Casimir bounds for Fe₁₁ as a polyhedron of 6 triangles and 6 quadrilaterals

All 11 sites are Fe³⁺ (s = 5/2). H = Σ J Sᵢ·Sⱼ over 21 bonds (model values, cm⁻¹):
J = 60 on 1–11, 2–11, 3–8, 4–10, 5–7, 6–7, 7–8, 7–10, 8–9, 8–11, 9–10, 10–11
J = 50 on 1–2, 1–4, 2–3, 3–4, 3–6, 4–5, 5–6, 7–9, 9–11
Bound E₀, the lowest of its 3.6×10⁸ energies, by splitting H into solvable pieces.

Bounds are rounded outwards (lower ones down, upper ones up). Gaps, the slack and its shares come from the printed numbers.

If H is a sum of pieces, E₀ is at least the sum of their lowest eigenvalues. S(A) sums the spins on the sites A, so S(A)² = Σ s(s+1) + 2Σ Sᵢ·Sⱼ. Two such spins of sizes a and b, coupled to c (written a ⊗ b → c), have S(A)·S(B) = [c(c+1) − a(a+1) − b(b+1)]/2. Images are under the 4 symmetries generated by (1 2)(3 4)(5 6)(8 10) and (1 5)(2 6)(7 11).

Minimizing each bond, E₀ ≥ −9×50×(5/2)×(5/2 + 1) − 12×60×(5/2)×(5/2 + 1) = −10237.5. That would need S₇·S(5,6,8,9,10) = −5×8.75 = −43.75, below its minimum −33.75.

A star is a site with some of its neighbours. A linear program shares the couplings among stars:
  15 S₇·S(5,6,8,9,10) ≥ −15×(5/2)×(25/2 + 1) = −506.25; likewise S₁₁·S(1,2,8,9,10)
  25 S₃·S(2,4,6,8) ≥ −25×(5/2)×(10 + 1) = −687.5; likewise S₄·S(1,3,5,10)
  10 S₇·S(5,6,8,10) ≥ −10×(5/2)×(10 + 1) = −275; likewise S₁₁·S(1,2,8,10)
  35 S₈·S(3,7,9,11) ≥ −35×(5/2)×(10 + 1) = −962.5; likewise S₁₀·S(4,7,9,11)
  25 S₉·S(7,8,10,11) ≥ −25×(5/2)×(10 + 1) = −687.5
  25 S₁·S(2,4,11) ≥ −25×(5/2)×(15/2 + 1) = −531.25; likewise S₂·S(1,3,11), S₅·S(4,6,7) and S₆·S(3,5,7)
  10 S₇·S(5,6,9) ≥ −10×(5/2)×(15/2 + 1) = −212.5; likewise S₁₁·S(1,2,9)
Pairs in several pieces get their full J: 2×25 = 50 on 1–2, 1–4, 3–4; 25 + 15 + 2×10 = 60 on 1–11; 35 + 25 = 60 on 3–8, 8–9; 35 + 15 + 10 = 60 on 7–8; 25 + 15 + 10 = 50 on 7–9 (and pairs equivalent by symmetry). So E₀ ≥ −2×506.25 − 2×687.5 − 2×275 − 2×962.5 − 687.5 − 4×531.25 − 2×212.5 = −8100. No weights do better: ⟨Sᵢ·Sⱼ⟩ = −6.875 on 1–2, 1–4, 2–3, 3–6, 4–5, 5–6; −7.5 on 1–11, 2–11, 3–8, 4–10, 5–7, 6–7, 8–9, 9–10; −6.25 on 3–4, 7–8, 7–9, 7–10, 8–11, 9–11, 10–11 obeys all such inequalities at this energy. But it makes S(1,2,11)² = 26.25 + 2×(−6.875 − 2×7.5) = −17.5, below its minimum 0.75.

Adding triangles:
  25 S₃·S(2,4,6,8) ≥ −25×(5/2)×(10 + 1) = −687.5; likewise S₄·S(1,3,5,10)
  10 S₇·S(5,6,8,10) ≥ −10×(5/2)×(10 + 1) = −275; likewise S₁₁·S(1,2,8,10)
  10 S₈·S(3,7,9,11) ≥ −10×(5/2)×(10 + 1) = −275; likewise S₁₀·S(4,7,9,11)
  25 S₃·S(2,6,8) ≥ −25×(5/2)×(15/2 + 1) = −531.25; likewise S₄·S(1,5,10)
  25 S(1,2,11)² ≥ 25×(1/2)×(3/2) = 18.75; likewise S(5,6,7)²
  12.5 S(7,8,9)² ≥ 12.5×(1/2)×(3/2) = 9.375; likewise S(7,9,10)², S(8,9,11)² and S(9,10,11)²
  15 S₈·S(7,11) ≥ −15×(5/2)×(5 + 1) = −225; likewise S₁₀·S(7,11)
Pairs in several pieces get their full J: 2×25 = 50 on 1–4, 3–4, 7–9; 50 + 10 = 60 on 1–11; 2×25 + 10 = 60 on 3–8, 8–9; 25 + 15 + 2×10 = 60 on 7–8 (and pairs equivalent by symmetry). Subtract the squares' s(s+1) terms, 300×8.75 = 2625. So E₀ ≥ −2×687.5 − 2×275 − 2×275 − 2×531.25 + 2×18.75 + 4×9.375 − 2×225 − 2625 = −6537.5. Bicliques such as S(7,11)·S(8,9,10) gain nothing.

S(A)², S(B)² and S(A)·S(B) commute, so mixed pieces are solvable too, bonded or not:
  −9.2 S(3,4)·S(7,8,9,11) + 4.6 S(3,4)² + 3.3 S(7,8,9,11)² is least at 0 ⊗ 0 → 0: −9.2×0 + 4.6×0 + 3.3×0 = 0 [2 images]
  21.8 S₃·S(2,4,6,8) + 3 S(2,4,6,8)² is least at 5/2 ⊗ 9 → 13/2: 21.8×(−25) + 3×90 = −275 [2 images]
  −6 S(3,10)·S(1,4,5) + 1.6 S(3,10)² + 3.8 S(1,4,5)² is least at 5 ⊗ 7/2 → 17/2: −6×17.5 + 1.6×30 + 3.8×15.75 = 2.85 [2 images]
  53.4 S₈·S(3,7,9,11) + 9.2 S(3,7,9,11)² is least at 5/2 ⊗ 7 → 9/2: 53.4×(−20) + 9.2×56 = −552.8 [2 images]
  20.6 S₃·S(2,6) − 6.8 S(2,6)² is least at 5/2 ⊗ 5 → 5/2: 20.6×(−15) − 6.8×30 = −513 [2 images]
  60 S₇·S(5,6) + 25 S(5,6)² is least at 5/2 ⊗ 3 → 1/2: 60×(−10) + 25×12 = −300 [2 images]
  −50 S₇·S₁₁ ≥ −50×(5/2)×(5/2) = −312.5
Pairs in several pieces get their full J: 6 − 6 = 0 on 1–3, 1–10; 21.8 + 20.6 + 7.6 = 50 on 1–4; 7.6 + 6 − 13.6 = 0 on 1–5; 2×21.8 + 2×9.2 − 2×6 = 50 on 3–4; 18.4 − 2×9.2 = 0 on 3–7, 3–9; 53.4 + 21.8 − 6 − 9.2 = 60 on 3–8; 6 + 3.2 − 9.2 = 0 on 3–10; 53.4 + 6.6 = 60 on 7–8, 8–9; 2×18.4 + 2×6.6 = 50 on 7–9; 2×18.4 + 2×6.6 − 50 = 0 on 7–11 (and pairs equivalent by symmetry). Subtract the squares' s(s+1) terms, 244.4×8.75 = 2138.5. So E₀ ≥ −2×275 + 2×2.85 − 2×552.8 − 2×513 − 2×300 − 312.5 − 2138.5 = −5726.9.

Any state's mean energy bounds E₀ from above. A collinear state with 3, 4, 7, 9, 11 down frustrates 1–2, 3–4, 5–6, 7–9, 9–11 and gives −12×375 − 4×312.5 + 5×312.5 = −4187.5. In a coupled state Sᵢ acts as gᵢS(A) (projection theorem), with g = 1 at first. Joining A to B adds the energy K times the product S(A)·S(B), where K = Σ J gᵢgⱼ over the bonds between them:
  Align S(1,5) to 5: g = 1/2.
  Align S(2,6) to 5: g = 1/2.
  Align S(7,9,11) to 15/2: g = 1/3, inner bonds 2×50×6.25 = 625.
  Align S(8,10) to 5: g = 1/2.
  S(1,5) with S₄, 5 ⊗ 5/2 → 5/2: product (8.75 − 30 − 8.75)/2 = −15, K = 2×50×(1/2) = 50, energy −750; g scales by (30 − 15)/8.75 = 12/7 and −5/7.
  S(2,6) with S₃, 5 ⊗ 5/2 → 5/2: product (8.75 − 30 − 8.75)/2 = −15, K = 2×50×(1/2) = 50, energy −750; g scales by (30 − 15)/8.75 = 12/7 and −5/7.
  S(1,4,5) with S(2,3,6), 5/2 ⊗ 5/2 → 3: product (12 − 8.75 − 8.75)/2 = −2.75, K = 2×50×(6/7)×(6/7) + 50×(−5/7)×(−5/7) = 4850/49, energy −26675/98; g scales by 1/2 and 1/2.
  S(1…6) with S(8,10), 3 ⊗ 5 → 8: product (72 − 12 − 30)/2 = 15, K = 2×60×(−5/14)×(1/2) = −150/7, energy −2250/7; g scales by (12 + 15)/72 = 3/8 and 5/8.
  S(1…6,8,10) with S(7,9,11), 8 ⊗ 15/2 → 1/2: product (0.75 − 72 − 63.75)/2 = −67.5, K = 4×60×(9/56)×(1/3) + 6×60×(5/16)×(1/3) = 705/14, energy −95175/28.
So E₀ ≤ 625 − 2×750 − 26675/98 − 2250/7 − 95175/28 < −4867.7, with S = 1/2.

method | certified E₀ | relative gap to −5236.9
21 bonds | ≥ −10237.5 | 95.5%
+ 123 stars | ≥ −8100.0 | 55%
+ 6 triangles | ≥ −6537.5 | 25%
+ 13 bicliques | ≥ −6537.5 | 25%
13 pieces as above | ≥ −5726.9 | 9.4%
best mixed pieces found on pairs, ≤ 6 connected sites, stars or bicliques (0.4 s) | ≥ −5665.2 | 8.2%
SDP, ⟨O†O⟩ ≥ 0 for O linear in the spins (20 moments, <0.1 s) | ≥ −6462.7 | 23%
SDP, O quadratic (456 moments, 0.4 s) | ≥ −5324.8 | 1.7%
collinear | ≤ −4187.5 | 20%
coupled | ≤ −4867.7 | 7.0%
matrix-product state (80 multiplets kept, S = 3/2, 6 s) | ≤ −5236.9 | 0

Uncertified ⟨Sᵢ·Sⱼ⟩, averaged over images, in the matrix-product state (coupled state in brackets): −3.01 (−2.02) on 1–2, −7.01 (−7.50) on 1–4, −4.01 (−3.62) on 1–11, −3.09 (−1.40) on 3–4, −4.93 (−2.68) on 3–8, −6.05 (−7.03) on 7–8, 2.27 (6.25) on 7–9, −5.03 (−7.03) on 8–9. The last split's slack, −5236.9 + 5726.9 = 490, divides among its pieces by how far their means in that state (from unrounded correlations) exceed their minima:
piece | mean | minimum | share with images
60 S₇·S(5,6) + 25 S(5,6)² | −194 | −300 | 43%
53.4 S₈·S(3,7,9,11) + 9.2 S(3,7,9,11)² | −515 | −552.8 | 15%
−9.2 S(3,4)·S(7,8,9,11) + 4.6 S(3,4)² + 3.3 S(7,8,9,11)² | 35 | 0 | 14%
20.6 S₃·S(2,6) − 6.8 S(2,6)² | −488 | −513 | 10%
−6 S(3,10)·S(1,4,5) + 1.6 S(3,10)² + 3.8 S(1,4,5)² | 25 | 2.85 | 9%
21.8 S₃·S(2,4,6,8) + 3 S(2,4,6,8)² | −265.4 | −275 | 4%
−50 S₇·S₁₁ | −295 | −312.5 | 4%
Rounding makes the shares total 99%.